Heat-bath dynamics of sequences of 4 letters with forbidden neighbours

Each site of an infinite chain holds one of a, b, c, d. There may be no string bb, bd, cc, cd, db, dc or dd. A configuration's weight has a factor 3 for each a and 3 for each d. At rate 1 each site is redrawn given all the others. Bound the generator's gap Δ in equilibrium.

All bounds are rounded outwards (lower ones down, upper ones up). The percentage width comes from the printed bounds, as does the percentage after “at least”, which is rounded down.

Minus the generator is H = Σhᵢ, with projectors hᵢ = 1 − (conditional average over site i). In each context, with a dot for that site, the odds of a:b:c:d are
3:1:1:3 in a·a
3:0:1:0 in a·b b·a b·b
3:1:0:0 in a·c c·a c·c
Elsewhere its value is forced.
The moves connect all fillings of 2 or more sites, so only constants are invariant.

Path coupling gives Δ ≥ κ if a one-site difference between two copies always heals faster, by κ, than it spreads. The same update rule extends to forbidden configurations, so the copies may pass through those. The difference heals at rate 1, and spreads at the total variation by which it shifts a neighbour's law. When the site beyond is a, b, c, d, that is:
difference | either side | worst total
a/b | 1/2, 0, 1/4, 0 | 1
a/c | 1/2, 1/4, 0, 0 | 1
a/d | 5/8, 1/4, 1/4, 0 | 5/4
b/c | 1/4, 1/4, 1/4, 0 | 1/2
b/d | 1/4, 1/4, 0, 0 | 1/2
c/d | 1/4, 0, 1/4, 0 | 1/2
So κ = 1 − 5/4 = −1/4, which fails.

H² is H plus anticommutators, and only nearby ones can be negative. They obey {hᵢ,hⱼ} ≥ −c(hᵢ + hⱼ), with c the largest canonical correlation below 1 between the two sites, given the rest. The leading cases, one for each nonzero value:
context | joint weights | c²
a··a | [[9,3,3,9], [3,0,1,0], [3,1,0,0], [9,0,0,0]] | (16x − 1)(1024x² − 336x + 9) = 0, x = (21 + 3√33)/128
a··b | [[9,0,3,0], [3,0,1,0], [3,0,0,0], [9,0,0,0]] | 1/8
b··b | [[3,0,1,0], [0,0,0,0], [1,0,0,0], [0,0,0,0]] | 1²/(4·1·4·1) = 1/16
So c ≤ 0.547: H² ≥ (1 − 2c)H has coefficient −0.094 and fails.

The transfer matrix on a, b, c, d is [[3,1,1,3], [3,0,1,0], [3,1,0,0], [3,0,0,0]]. From (x + 1)(x³ − 4x² − 12x + 9) = 0 its top eigenvalue is 5.801, with left vector (1, 0.2083, 0.2083, 0.5171) and right (1, 0.6249, 0.6249, 0.5171). Unrounded, these give P(aa) = 0.339, P(ab) = 0.0705, P(ac) = 0.0705, P(ad) = 0.175, P(ba) = 0.0705, P(bc) = 0.0147, P(ca) = 0.0705, P(cb) = 0.0147, P(da) = 0.175, which add up to 1 before rounding.

Upper bounds. A test function Σₓe^(ikx)uₓ gives Δ ≤ f/S, its Dirichlet form over its variance, per site. Below, [w] is 1 where the string w occurs and 0 elsewhere. For u = [a] − [d] at k = π, f sums probability × rate × |change|² over one direction of each move that contributes: (d→a) 0.175 × 3/8 × 4; (d→b) 0.175 × 1/8 × 1; (d→c) 0.175 × 1/8 × 1; a(b→a)a 0.0584 × 3/8 × 1; a(b→a)c 0.0122 × 3/4 × 1; a(c→a)a 0.0584 × 3/8 × 1; a(c→a)b 0.0122 × 3/4 × 1; b(c→a) 0.0147 × 3/4 × 1; c(b→a) 0.0147 × 3/4 × 1. S is the Fourier sum of the covariances at all distances, and both come from unrounded values. The best few distinct bounds from each length of string, with k the best multiple of π/2 or π/3 for each u:
u | mean | covariance at distance 0, 1, … | k | S | f | Δ ≤
[a] | 0.655 | 0.226, −0.0900, 0.0384 | π | 0.538 | 0.150 | 0.279
[d] | 0.175 | 0.144, −0.0306, 0.0162 | π | 0.2604 | 0.1094 | 0.421
[a] − [b] | 0.569 | 0.416, −0.127, 0.0555 | π | 0.858 | 0.305 | 0.356
[a] − [d] | 0.480 | 0.600, −0.242, 0.103 | π | 1.436 | 0.3904 | 0.272
[aa] | 0.339 | 0.224, 0.0605, −0.0241 | 2π/3 | 0.209 | 0.146 | 0.699
[ad] | 0.175 | 0.144, −0.0306, 0.0162 | π | 0.2604 | 0.1094 | 0.421
Optimizing u on 2, 3, 4, 5 sites (5, 16, 39, 105 parameters, 0.09 s) gives Δ ≤ 0.264, 0.24903, 0.24895, 0.24895 at k = π.

Lower bounds. Let εₘ be the least nonzero level of m consecutive terms with the worst fixed boundary. Terms more than 1 apart commute, so their products are ≥ 0, and ‖h‖ ≤ 1. Squaring the block and adding its translates, as Knabe did, then gives Δ ≥ (mεₘ − 1)/(m − 1). Gosset and Mozgunov's weights j(m + 1 − j) on the terms give (28/27)(ε₆ − 3/28) at m = 6. A semidefinite program also finds a γ for which H² − γH splits into positive m-term pieces and positive distant products, so Δ ≥ γ.
m | largest matrix | εₘ ≥ | that boundary | Knabe | Gosset–Mozgunov | unknowns in the program | γ | seconds
2 | 9 | 0.4534 | a…a | none | none | 12 | fails (≈ −0.028) | 0.03
3 | 25 | 0.3763 | a…a | 0.0644 | 0.105 | 130 | 0.217 | 0.1
4 | 64 | 0.3355 | a…a | 0.114 | 0.161 | 1020 | 0.24860 | 1
5 | 169 | 0.3126 | a…a | 0.140 | 0.185 | 7344 | 0.24880 | 80
6 | 441 | 0.2973 | a…a | 0.156 | 0.1972 | – | not run | 0.4

So 0.24880 ≤ Δ ≤ 0.24895, a width of 0.060% of the upper bound. The level ε₆ exceeds Δ by at least 19%.